Casimir inequalities for the spin-1 Heisenberg two-leg ladder

Each cell n ∈ ℤ has spins aₙ and bₙ of length 1 (ħ = 1), and

H = Σₙ [aₙ·aₙ₊₁ + bₙ·bₙ₊₁ + 2 aₙ·bₙ].

Bound the ground-state energy per cell, e, in exact rationals by adding angular momenta.

Bounds and percentage ranges are rounded outwards (lower ends down, upper ends up). The gap and percentages come from the printed bounds.

Averaged over n, let x = ⟨aₙ·aₙ₊₁ + bₙ·bₙ₊₁⟩/2 and y = ⟨aₙ·bₙ⟩, so that e = 2x + 2y. A block here is two groups of spins, with one coupling inside each and one between them. The pairs in a group of total length A add up to [A(A + 1) − Σs(s + 1)]/2, and groups of lengths A ≥ B have a scalar product in [−B(A + 1), AB]. A block's lowest level, averaged over its images under the lattice's symmetries, is a linear inequality on the means, and a linear program combines these.

Single bonds give x ≥ −2 and y ≥ −2, so e ≥ −4 − 4 = −8.

Blocks of three spins:
- a₁·(b₁ + a₂) ≥ −1×(2 + 1), so x + y ≥ −3 (the last optimum had −4).
Then e = 2(x + y) ≥ −6. An optimal point is x = −3/2, y = −3/2. Such blocks of four, five or six gain nothing in x and y alone.

All two-group blocks of up to six among seven consecutive spins (ordered a₁, b₁, a₂, …), with 7 unknowns, stay at −6.

From above, take products of blocks in which two groups at full length are coupled to their least total spin. The projection theorem gives the moments, and a bond between blocks has their product. Periods of 1, 2, 3 and 4 cells were searched.
- Single spins, repeated every two cells: point a₁, b₂ up and b₁, a₂ down. Then x = −1 and y = −1, so e ≤ −4.
- Pairs: nothing lower was found.
- Up to five spins, repeated every two cells: couple a₁ + b₂ (spin 2) with b₁ + a₂ (spin 2) to a singlet, so that, for example, ⟨a₁·b₁⟩ = −3/2. Then x = (−2×3/2 + 2×0)/4 = −3/4 and y = −3/2, so e ≤ −9/2 = −4.5.

Numerically, locally translation-invariant density matrices on 7 spins certify e ≥ −5.340 (0.8 s for the best cluster tried), and a matrix-product state of bond dimension 32 certifies e ≤ −5.219 (0.8 s). The gap between the rational bounds −6 and −9/2 is 1.50, about 29% of |e| ≈ 5.219. By the numerical bounds, the rational lower bound's own error is 44 to 53% of that gap.

The matrix-product state has x = −1.021 and y = −1.588 (uncertified).

With coupling J on the y bonds, e = 2x + Jy. Other blocks then matter too:
- a₂·(a₁ + a₃) ≥ −1×(2 + 1), so x ≥ −3/2.
- a₂·(a₁ + b₂ + a₃) ≥ −1×(3 + 1), so 2x + y ≥ −4.

J | optimal x, y | e ≥
0 to 1 | −3/2, −1 | −3 − J
1 to 4 | −1, −2 | −2 − 2J